The ground-state spin of V₁₂ as a truncated tetrahedron

All 12 sites are V⁴⁺ (s = 1/2). H = Σ J Sᵢ·Sⱼ over 18 bonds (model values, cm⁻¹):
J = 100 on 2–4, 3–4, 5–7, 6–7, 8–9, 9–10
J = 20 on 1–2, 1–11, 1–12, 2–3, 3–9, 4–5, 5–6, 6–12, 7–8, 8–10, 10–11, 11–12
Without diagonalizing, which total spin from 0 to 6 has the least energy E(S)? M is the total Sᶻ.

Bounds are rounded outwards (lower ones down, upper ones up) unless marked “about”. Differences and the percentage come from the printed bounds.

Lieb–Mattis fails on the loop 1–11–12–1, with its 3 antiferromagnetic bonds. A best collinear state turns 2, 3, 5, 6, 8, 10, 11 down and frustrates 1–12, 2–3, 5–6, 8–10, 10–11, for an energy −210 + 2×25 = −160 and |M| = 1.

S(A) sums the spins on the sites A, and a ⊗ b → c gives the sizes of two spins and of their sum. In a coupled state Sᵢ acts as gᵢS(A) (projection theorem), with g = 1 at first. Joining A to B adds the energy K times the product S(A)·S(B), where K = Σ J gᵢgⱼ over the bonds between them:
  Align S(2,3) to 1: g = 1/2, inner bonds 20×0.25 = 5.
  Align S(5,6) to 1: g = 1/2, inner bonds 20×0.25 = 5.
  Align S(7,12) to 1: g = 1/2.
  Align S(8,10) to 1: g = 1/2, inner bonds 20×0.25 = 5.
  S(2,3) with S₄, 1 ⊗ 1/2 → 1/2: product (0.75 − 2 − 0.75)/2 = −1, K = 2×100×(1/2) = 100, energy −100; g scales by (2 − 1)/0.75 = 4/3 and −1/3.
  S(8,10) with S₉, 1 ⊗ 1/2 → 1/2: product (0.75 − 2 − 0.75)/2 = −1, K = 2×100×(1/2) = 100, energy −100; g scales by (2 − 1)/0.75 = 4/3 and −1/3.
  S(5,6) with S(7,12), 1 ⊗ 1 → 0: product (0 − 2 − 2)/2 = −2, K = 2×100×(1/2)×(1/2) + 20×(1/2)×(1/2) = 55, energy −110.
  S(2,3,4) with S₁₁, 1/2 ⊗ 1/2 → 1: product (2 − 0.75 − 0.75)/2 = 0.25, K = 0, energy 0; g scales by 1/2 and 1/2.
  S₁ with S(2,3,4,11), 1/2 ⊗ 1 → 1/2: product (0.75 − 0.75 − 2)/2 = −1, K = 20×(1/3) + 20×(1/2) = 50/3, energy −50/3; g scales by (0.75 − 1)/0.75 = −1/3 and 4/3.
  S(1,2,3,4,11) with S(8,9,10), 1/2 ⊗ 1/2 → 0: product (0 − 0.75 − 0.75)/2 = −0.75, K = 20×(−1/3)×(4/9) + 20×(2/3)×(2/3) = 160/27, energy −40/9.
So min E ≤ 3×5 − 2×100 − 110 − 50/3 − 40/9 = −2845/9, with S = 0. A matrix-product state certifies E(0) ≤ −322.6. Any sector with a lower bound above that is out.

Split H − 50M into solvable pieces, whose minima add up to a lower bound. M′ is a piece's own M:
  20 S₁·S₂ − 20M′ is least at 1/2 ⊗ 1/2 → 0: 20×(−0.75) − 20×0 = −15; likewise S₆·S₁₂ and S₁₀·S₁₁
  15 S₂·S₄ − 15M′ is least at 1/2 ⊗ 1/2 → 0: 15×(−0.75) − 15×0 = −11.25; likewise S₆·S₇ and S₉·S₁₀
  5 S₃·S₄ − 5M′ is least at 1/2 ⊗ 1/2 → 0: 5×(−0.75) − 5×0 = −3.75; likewise S₅·S₇ and S₈·S₉
  55 S₄·S(2,3) is least at 1/2 ⊗ 1 → 1/2: 55×(−1) = −55; likewise S₇·S(5,6) and S₉·S(8,10)
  10 S₄·S(3,5) − 15M′ is least at 1/2 ⊗ 1 → 1/2: 10×(−1) − 15×(1/2) = −17.5; likewise S₇·S(5,8) and S₉·S(3,8)
  10 S₄·S(2,3,5) is least at 1/2 ⊗ 3/2 → 1: 10×(−1.25) = −12.5; likewise S₇·S(5,6,8) and S₉·S(3,8,10)
  10 S(1,11,12)² − 30M′ is least at spin 1/2: 10×0.75 − 30×(1/2) = −7.5
  10 S(2,3,4)² − 15M′ is least at spin 1/2: 10×0.75 − 15×(1/2) = 0; likewise S(5,6,7)² and S(8,9,10)²
Bonds in several pieces get their full J: 55 + 20 + 15 + 10 = 100 on 2–4; 55 + 20 + 2×10 + 5 = 100 on 3–4; 2×10 = 20 on 3–9 (and bonds equivalent by symmetry). The pieces' fields total 30 + 20 = 50 on 1, 11, 12; 20 + 2×15 = 50 on 2, 6, 10; 3×15 + 5 = 50 on 3, 4, 5, 7, 8, 9. Subtract the squares' s(s+1) terms, 90. The sum is −3×15 − 3×11.25 − 3×3.75 − 3×55 − 3×17.5 − 3×12.5 − 7.5 − 90 = −442.5, so at M = S, E(S) ≥ −442.5 + 50S. That reaches −322.6 at S ≈ 2.40, and excludes S ≥ 3.

A moment bound minimizes ⟨H⟩ requiring only ⟨O†O⟩ ≥ 0 for spin polynomials O of a given degree (at degree 3, scalars and vectors on connected sites), and that S² acts as S(S+1) in the moments used. Optimality adds two facts about a sector's lowest state: ⟨[H, Sᵢ·Sⱼ×Sₖ]⟩ = 0, and ⟨[O, [H, O]]⟩ ≥ 0 for O = Σ c Sᵢ·Sⱼ. Certified bounds on E(S) (costs are for S = 0), with a dash where one wasn't run:
S | multiplets | degree 1 (22 moments, <0.1 s) ≥ | degree 2 (517, 0.7 s) ≥ | + optimality (517, 1 s) ≥ | + degree 3 (1469, 3 s) ≥ | trial ≤
0 | 132 | −464.35 | −322.93 | −322.79 | −322.62 | −322.60
1 | 297 | −490.98 | −320.34 | −319.82 | −318.08 | −317.29
2 | 275 | −485.46 | −305.57 | – | – | –
The spins not listed are already excluded.

Degree 1 removes none; degree 2 removes S = 1 and 2. E(0) is enclosed to 0.02 cm⁻¹ (0.0062% of 322.6). So the ground state has S = 0, and not the collinear 1. The lowest level of another spin lies between −318.08 + 322.6 = 4.52 and −317.29 + 322.62 = 5.33 cm⁻¹ higher. In H − hM, no higher spin crosses before h = 4.52 cm⁻¹, about 4.8 T at g = 2 (0.9337 cm⁻¹ per tesla).

Uncertified, symmetrized ⟨Sᵢ·Sⱼ⟩ at S = 0 in the last relaxation (trial state in brackets), for one bond of each symmetry class: −0.52 (−0.52) on 1–2, −0.15 (−0.15) on 1–11, 0.24 (0.24) on 2–3, −0.41 (−0.41) on 2–4, −0.58 (−0.58) on 3–4, 0.0001 (0.0002) on 3–9.